Frustration among ten commuting Pauli strings on six qubits

Each site has a spin ½ with Pauli matrices X, Y, Z, and a string is a product of these. Using the relations among its commuting terms, find the lowest eigenvalue E₀ of
  (a) H = −2Z₁X₂ + Y₃Y₄ − 3Z₅Z₆ − 3Z₁Y₃Z₅ − 3Z₁Y₃Z₆ − 3Z₁Y₄Z₅ + 3Z₁Y₄Z₆ − X₂Y₃Z₆ − 3X₂Y₄Z₅ − 3X₂Y₄Z₆
  (b) H = −Z₁Z₂ − Y₃X₄ − Z₅Y₆ + Z₁Y₃Z₅ − Z₁Y₃Y₆ − Z₂Y₃Z₅ − Z₂X₄Z₅ + Z₂X₄Y₆ − X₁X₂Z₃Z₄ + X₁X₂X₃Y₄
  (c) H = −Y₁Z₂ − 3X₃X₄ − 3Z₅Z₆ − Y₁X₃Z₅ − Y₁X₄Z₅ + 2Z₂X₃Z₅ − 2Z₁X₂Y₃Y₄ + 2X₁Y₂Z₃Z₄ + 2Z₃Z₄X₅X₆ + 3X₃X₄Z₅Z₆
  (d) H = 2Z₁X₂ − 3X₃X₄ − 3X₅Y₆ − 2Z₁X₃Y₆ − 5Z₁X₄Y₆ + 3X₂X₃X₅ + 4X₂X₃Y₆ − 5X₂X₄X₅ − 5Z₁X₂X₅Y₆ − 5X₃X₄X₅Y₆

(a) Give each string the sign that H favours: g₁ = Z₁X₂, g₂ = −Y₃Y₄, g₃ = Z₅Z₆, g₄ = Z₁Y₃Z₅, g₅ = Z₁Y₃Z₆, g₆ = Z₁Y₄Z₅, g₇ = −Z₁Y₄Z₆, g₈ = X₂Y₃Z₆, g₉ = X₂Y₄Z₅, g₁₀ = X₂Y₄Z₆. With the projectors uₖ = (1 − gₖ)/2,
  H = −25 + 4u₁ + 2u₂ + 6u₃ + 6u₄ + 6u₅ + 6u₆ + 6u₇ + 2u₈ + 6u₉ + 6u₁₀.

Where a product is −1, at least one factor is −1. Among the frustrated products are
  g₁g₇g₁₀ = (−X₂Y₄Z₆)(X₂Y₄Z₆) = −1, so u₁ + u₇ + u₁₀ ≥ 1
  g₂g₄g₆ = (−Z₁Y₄Z₅)(Z₁Y₄Z₅) = −1, so u₂ + u₄ + u₆ ≥ 1
  g₃g₆g₇ = (Z₁Y₄Z₆)(−Z₁Y₄Z₆) = −1, so u₃ + u₆ + u₇ ≥ 1
With weights 2, 2 and 4 they add up to 2u₁ + 2u₂ + 4u₃ + 2u₄ + 6u₆ + 6u₇ + 2u₁₀ ≥ 8. No coefficient exceeds H's, so E₀ ≥ −25 + 8 = −17.

The strings g₁, g₂, g₃ and g₄ are independent, so some state has g₁ = g₃ = g₄ = 1, g₂ = −1. In it
  g₅ = g₃g₄ = 1
  g₆ = −g₂g₄ = 1
  g₇ = g₂g₃g₄ = −1
  g₈ = g₁g₃g₄ = 1
  g₉ = −g₁g₂g₄ = 1
  g₁₀ = −g₁g₂g₃g₄ = 1
It pays for g₂ and g₇, and has energy −25 + 2 + 6 = −17. The bounds meet, so E₀ = −17.

(b) Let g₁ = Z₁Z₂, g₂ = Y₃X₄, g₃ = Z₅Y₆, g₄ = −Z₁Y₃Z₅, g₅ = Z₁Y₃Y₆, g₆ = Z₂Y₃Z₅, g₇ = Z₂X₄Z₅, g₈ = −Z₂X₄Y₆, g₉ = X₁X₂Z₃Z₄, g₁₀ = −X₁X₂X₃Y₄. Then
  H = −10 + 2u₁ + 2u₂ + 2u₃ + 2u₄ + 2u₅ + 2u₆ + 2u₇ + 2u₈ + 2u₉ + 2u₁₀.

Among the frustrated products are
  g₁g₄g₆ = (−Z₂Y₃Z₅)(Z₂Y₃Z₅) = −1, so u₁ + u₄ + u₆ ≥ 1
  g₂g₉g₁₀ = (X₁X₂X₃Y₄)(−X₁X₂X₃Y₄) = −1, so u₂ + u₉ + u₁₀ ≥ 1
  g₃g₇g₈ = (Z₂X₄Y₆)(−Z₂X₄Y₆) = −1, so u₃ + u₇ + u₈ ≥ 1
With weights 2, 2 and 2 they add up to 2u₁ + 2u₂ + 2u₃ + 2u₄ + 2u₆ + 2u₇ + 2u₈ + 2u₉ + 2u₁₀ ≥ 6, so E₀ ≥ −10 + 6 = −4.

The strings g₁, g₂, g₃, g₄ and g₉ are independent, so some state has g₁ = g₂ = g₃ = g₉ = 1, g₄ = −1. In it
  g₅ = −g₃g₄ = 1
  g₆ = −g₁g₄ = 1
  g₇ = −g₁g₂g₄ = 1
  g₈ = g₁g₂g₃g₄ = −1
  g₁₀ = −g₂g₉ = −1
It pays for g₄, g₈ and g₁₀, and has energy −10 + 2 + 2 + 2 = −4. The bounds meet, so E₀ = −4.

(c) Let g₁ = Y₁Z₂, g₂ = X₃X₄, g₃ = Z₅Z₆, g₄ = Y₁X₃Z₅, g₅ = Y₁X₄Z₅, g₆ = −Z₂X₃Z₅, g₇ = Z₁X₂Y₃Y₄, g₈ = −X₁Y₂Z₃Z₄, g₉ = −Z₃Z₄X₅X₆, g₁₀ = −X₃X₄Z₅Z₆. Then
  H = −20 + 2u₁ + 6u₂ + 6u₃ + 2u₄ + 2u₅ + 4u₆ + 4u₇ + 4u₈ + 4u₉ + 6u₁₀.

Among the frustrated products are
  g₁g₄g₆ = (Z₂X₃Z₅)(−Z₂X₃Z₅) = −1, so u₁ + u₄ + u₆ ≥ 1
  g₂g₃g₁₀ = (X₃X₄Z₅Z₆)(−X₃X₄Z₅Z₆) = −1, so u₂ + u₃ + u₁₀ ≥ 1
With weights 2 and 6 they add up to 2u₁ + 6u₂ + 6u₃ + 2u₄ + 2u₆ + 6u₁₀ ≥ 8, so E₀ ≥ −20 + 8 = −12.

The strings g₁, g₂, g₃, g₄, g₇ and g₉ are independent, so some state has g₁ = g₃ = g₇ = g₉ = 1, g₂ = g₄ = −1. In it
  g₅ = g₂g₄ = 1
  g₆ = −g₁g₄ = 1
  g₈ = −g₁g₂g₇ = 1
  g₁₀ = −g₂g₃ = 1
It pays for g₂ and g₄, and has energy −20 + 6 + 2 = −12. The bounds meet, so E₀ = −12.

(d) Let g₁ = −Z₁X₂, g₂ = X₃X₄, g₃ = X₅Y₆, g₄ = Z₁X₃Y₆, g₅ = Z₁X₄Y₆, g₆ = −X₂X₃X₅, g₇ = −X₂X₃Y₆, g₈ = X₂X₄X₅, g₉ = Z₁X₂X₅Y₆, g₁₀ = X₃X₄X₅Y₆. Then
  H = −37 + 4u₁ + 6u₂ + 6u₃ + 4u₄ + 10u₅ + 6u₆ + 8u₇ + 10u₈ + 10u₉ + 10u₁₀.

Among the frustrated products are
  g₁g₃g₉ = (−Z₁X₂X₅Y₆)(Z₁X₂X₅Y₆) = −1, so u₁ + u₃ + u₉ ≥ 1
  g₂g₆g₈ = (−X₂X₄X₅)(X₂X₄X₅) = −1, so u₂ + u₆ + u₈ ≥ 1
  g₄g₆g₉ = (−Z₁X₂X₅Y₆)(Z₁X₂X₅Y₆) = −1, so u₄ + u₆ + u₉ ≥ 1
  g₇g₈g₁₀ = (−X₃X₄X₅Y₆)(X₃X₄X₅Y₆) = −1, so u₇ + u₈ + u₁₀ ≥ 1
With weights 4, 2, 4 and 8 they add up to 4u₁ + 2u₂ + 4u₃ + 4u₄ + 6u₆ + 8u₇ + 10u₈ + 8u₉ + 8u₁₀ ≥ 18, so E₀ ≥ −37 + 18 = −19.

The strings g₁, g₂, g₃ and g₄ are independent, so some state has g₁ = −1, g₂ = g₃ = g₄ = 1. In it
  g₅ = g₂g₄ = 1
  g₆ = g₁g₃g₄ = −1
  g₇ = g₁g₄ = −1
  g₈ = −g₁g₂g₃g₄ = 1
  g₉ = −g₁g₃ = 1
  g₁₀ = g₂g₃ = 1
It pays for g₁, g₆ and g₇, and has energy −37 + 4 + 6 + 8 = −19. The bounds meet, so E₀ = −19.